Casimir bounds for a Heisenberg magnet on an infinite chain of period three

Site i has spin sᵢ and spin vector Sᵢ (ħ = 1). H is the sum of h over all shifts of the site numbers by multiples of 3. Enclose the ground-state energy per cell, e₀, for
  (a) h = S₁·S₂ + 2S₂·S₃ + 2S₃·S₄, with all spins 1/2
  (b) h = 3S₁·S₂ + S₂·S₃ + S₃·S₄, with spin 1 on sites 1 and 3; 1/2 on site 2
  (c) h = 3S₁·S₂ + S₂·S₃ + S₃·S₄, with all spins 1
  (d) h = S₁·S₂ + 2S₂·S₃ + 3S₃·S₄, with all spins 1/2

Bounds are rounded outwards (lower ones down, upper ones up). Percentages come from the rounded numbers as printed.

(a) Giving each term its own lowest eigenvalue, e₀ ≥ −15/4. Larger blocks can do better, and the addition of angular momenta solves some of them. Translates of a term count as the same term.

If the spins of two groups of sites add up to p ≥ q, the scalar product of their spin vectors is at least −q(p + 1). Allowing stars (a site with some of its neighbours), write h as the sum of the left sides in
  (1/2)S₄·(S₃ + S₅) ≥ −(1/2)·(1/2)·2 = −1/2
  (1/2)S₂·(S₁ + S₃) ≥ −1/2
  (3/2)S₃·(S₂ + S₄) ≥ −(3/2)·(1/2)·2 = −3/2
The shared terms add up: 1/2 + 3/2 = 2 for S₃·S₄, S₂·S₃; 1/2 + 1/2 = 1 for S₁·S₂. So e₀ ≥ −5/2 = −2.5.

For an upper bound, take the state, repeated every six sites, with
  S₃ and S₂ + S₄ (spin 1) coupled to spin 1/2 up, with scalar product −1 and ⟨S₂ᶻ⟩ = ⟨S₄ᶻ⟩ = 1/3, ⟨S₃ᶻ⟩ = −1/6
  S₆ and S₅ + S₇ (spin 1) coupled to spin 1/2 down, with scalar product −1 and ⟨S₅ᶻ⟩ = ⟨S₇ᶻ⟩ = −1/3, ⟨S₆ᶻ⟩ = 1/6
In a group of sites at its largest spin p, Sᵢ acts as sᵢ/p times the group's spin, and an inner bond gives sᵢsⱼ. The moments follow from a rule: if spins p and q are coupled to total spin S with Sᶻ = S, the first has the mean z component [S(S+1) + p(p+1) − q(q+1)]/(2S + 2). A bond between separate factors of the state gives ⟨Sᵢᶻ⟩⟨Sⱼᶻ⟩. Two cells give e₀ ≤ [(−1/3)·(1/3) + 2·(−1/2) + 2·(−1/2) + (1/3)·(−1/3) + 2·(−1/2) + 2·(−1/2)]/2 = −19/9 ≤ −2.1111.

Hence −2.5 ≤ e₀ ≤ −2.1111, a gap of 18% of the trial energy's depth below the spectrum's mean (at 0). A ring of 12 sites gives −2.291 (uncertified).

(b) Term by term, e₀ ≥ −6.

Allowing stars, write h as the sum of the left sides in
  S₁·S₂ ≥ −(1/2)·2 = −1
  S₄·(S₃ + S₅) ≥ −1·(5/2) = −5/2
  S₂·(S₁ + S₃) ≥ −(1/2)·3 = −3/2
Here 1 + 1 + 1 = 3 for S₁·S₂. So e₀ ≥ −5.

For an upper bound, take the state, repeated every six sites, with
  S₄ and S₃ + S₅ (spin 3/2) coupled to spin 1/2 down, with scalar product −5/2 and ⟨S₃ᶻ⟩ = −5/9, ⟨S₄ᶻ⟩ = 1/3, ⟨S₅ᶻ⟩ = −5/18
  S₆ + S₈ (spin 3/2) and S₇ coupled to spin 1/2 up, with scalar product −5/2 and ⟨S₆ᶻ⟩ = 5/9, ⟨S₇ᶻ⟩ = −1/3, ⟨S₈ᶻ⟩ = 5/18
Two cells give e₀ ≤ [3·(−5/6) + (5/18)·(−5/9) − 5/3 + 3·(−5/6) + (−5/18)·(5/9) − 5/3]/2 = −350/81 ≤ −4.3209.

Hence −5 ≤ e₀ ≤ −4.3209, a gap of 16% of the trial energy's depth below the spectrum's mean (at 0). A ring of 9 sites gives −4.586.

(c) Term by term, e₀ ≥ −10.

Allowing stars, write h as the sum of the left sides in
  S₁·S₂ ≥ −1·2 = −2
  S₄·(S₃ + S₅) ≥ −1·3 = −3
  S₂·(S₁ + S₃) ≥ −3
Here 1 + 1 + 1 = 3 for S₁·S₂. So e₀ ≥ −8.

For an upper bound, take the state, repeated every six sites, with
  S₇ + S₉ (spin 2) and S₆ + S₈ (spin 2) coupled to spin 0, with scalar product −6
  the singlet S₄·S₅ = −2
Two cells give e₀ ≤ [3·(−3/2) − 3/2 + 3·(−2) − 3/2]/2 = −27/4 = −6.75.

Hence −8 ≤ e₀ ≤ −6.75, a gap of 19% of the trial energy's depth below the spectrum's mean (at 0). A ring of 9 sites gives −7.267.

(d) Term by term, e₀ ≥ −9/2.

Allowing stars, write h as the sum of the left sides in
  S₄·(S₃ + S₅) ≥ −1
  2S₃·(S₂ + S₄) ≥ −2·(1/2)·2 = −2
Here 1 + 2 = 3 for S₃·S₄. So e₀ ≥ −3.

For an upper bound, take the state, repeated every six sites, with
  S₃ + S₅ (spin 1) and S₂ + S₄ (spin 1) coupled to spin 0, with scalar product −2
  the singlet S₆·S₇ = −3/4
Two cells give e₀ ≤ [2·(−1/2) + 3·(−1/2) − 1/2 + 3·(−3/4)]/2 = −21/8 = −2.625.

Hence −3 ≤ e₀ ≤ −2.625, a gap of 14% of the trial energy's depth below the spectrum's mean (at 0). A ring of 12 sites gives −2.827.